Five strictly correlated electrons in a row of three Gaussian dots

On a continuous line, the density ρ is a sum of normalized peaks, with weights 0.9 for exp(−0.5x²), 2 for exp(−(x − 2)²) and 2.1 for exp(−0.5(x − 5)²). Pairs at distance d repel with w = 1/d. V is the least mean repulsion of any plan, a joint distribution of the five positions with density ρ.

Bounds on the repulsion are rounded outwards (lower ones down, upper ones up), but the terms of a sum to the nearest. Gaps come from the printed numbers.

Let N(x) be the mean number to the left of x. For falling, convex w, Seidl's plan is optimal (Colombo, De Pascale and Di Marino): draw t uniformly from (0, 1), and put the electrons where N(x) = t, t + 1, t + 2, t + 3 and t + 4. It keeps the count in every interval as steady as whole numbers allow. Here the electrons' territories meet at x = 1.13, 2.10, 3.48 and 5.06.

To bound its energy, cut t into K equal slices. Since w is convex, a pair's mean repulsion in a slice is at least w at its mean distance (Jensen), and at most the chord of w there, drawn across all distances that the positions' ranges allow (w at the least, if they are unbounded). For K = 5, with the chords from unrounded positions:
t | ranges of the positions | mean positions | repulsion ≥ | ≤
0 to 0.2 | −∞ to −0.77, 1.13 to 1.37, 2.10 to 2.28, 3.48 to 3.94, 5.06 to 5.30 | −1.34, 1.26, 2.19, 3.73, 5.18 | 0.385 + 0.283 + 0.197 + 0.153 + 1.075 + 0.405 + 0.255 + 0.649 + 0.334 + 0.690 ≥ 4.42 | 4.83
0.2 to 0.4 | −0.77 to −0.15, 1.37 to 1.58, 2.28 to 2.47, 3.94 to 4.29, 5.30 to 5.57 | −0.4400, 1.4787, 2.3709, 4.1247, 5.4320 | 0.5212 + 0.3558 + 0.2191 + 0.1703 + 1.1208 + 0.3779 + 0.2530 + 0.5702 + 0.3267 + 0.7649 ≥ 4.67 | 4.84
0.4 to 0.6 | −0.15 to 0.37, 1.58 to 1.76, 2.47 to 2.70, 4.29 to 4.57, 5.57 to 5.88 | 0.12, 1.67, 2.58, 4.43, 5.72 | 0.645 + 0.407 + 0.232 + 0.179 + 1.099 + 0.362 + 0.247 + 0.541 + 0.318 + 0.775 ≥ 4.80 | 4.97
0.6 to 0.8 | 0.37 to 0.80, 1.76 to 1.93, 2.70 to 3.02, 4.57 to 4.82, 5.88 to 6.31 | 0.59, 1.85, 2.85, 4.70, 6.08 | 0.794 + 0.442 + 0.243 + 0.182 + 1.000 + 0.351 + 0.236 + 0.541 + 0.310 + 0.725 ≥ 4.82 | 5.02
0.8 to 1 | 0.80 to 1.13, 1.93 to 2.10, 3.02 to 3.48, 4.82 to 5.06, 6.31 to ∞ | 0.97, 2.01, 3.24, 4.94, 6.78 | 0.962 + 0.441 + 0.252 + 0.172 + 0.813 + 0.341 + 0.210 + 0.588 + 0.282 + 0.543 ≥ 4.60 | 5.14

Averaging over the slices, with the last upper bound standing for V in gap/V:
K | V ≥ | V ≤ | gap/V | time
1 | 4.55 | no bound | – | 0.02 s
2 | 4.63 | 6.66 | 43% | 0.02 s
5 | 4.662 | 4.960 | 6.4% | 0.04 s
20 | 4.6780 | 4.7021 | 0.52% | 0.1 s
100 | 4.67921 | 4.68112 | 0.041% | 0.6 s
500 | 4.679311 | 4.679522 | 0.0045% | 3 s

The dual certificate is the Kantorovich potential u, whose slope at x is the leftward force from the other electrons when one is at x. With u(−∞) = 0, uncertified and from unrounded positions:
x | ρ | N(x) | the others | u′ | u
−2 | 0.049 | 0.020 | 1.2, 2.1, 3.5, 5.1 | 0.21 | 0.89
−1 | 0.22 | 0.143 | 1.3, 2.2, 3.8, 5.2 | 0.35 | 1.16
0 | 0.38 | 0.455 | 1.6, 2.5, 4.4, 5.6 | 0.62 | 1.63
1 | 0.63 | 0.915 | 2.0, 3.3, 5.0, 6.7 | 1.24 | 2.52
2 | 1.2 | 1.882 | 0.9, 3.2, 4.9, 6.6 | −0.04 | 3.50
3 | 0.53 | 2.789 | 0.8, 1.9, 4.8, 6.3 | −0.66 | 2.71
4 | 0.53 | 3.228 | −0.7, 1.4, 2.3, 5.3 | 0.02 | 2.42
5 | 0.84 | 3.950 | 1.1, 2.1, 3.4, 7.0 | −0.30 | 2.47
6 | 0.51 | 4.667 | 0.5, 1.8, 2.8, 4.7 | −0.74 | 1.73
7 | 0.11 | 4.952 | 1.1, 2.1, 3.4, 5.0 | −0.40 | 1.17

Moving the peaks, with their shapes fixed (K = 200):
centres | V ≥ | V ≤
0, 1, 2.5 | 7.7776 | 7.7788
0, 1.5, 3.75 | 5.83531 | 5.83616
0, 3, 7.5 | 3.56076 | 3.56137
0, 4, 10 | 3.05251 | 3.05316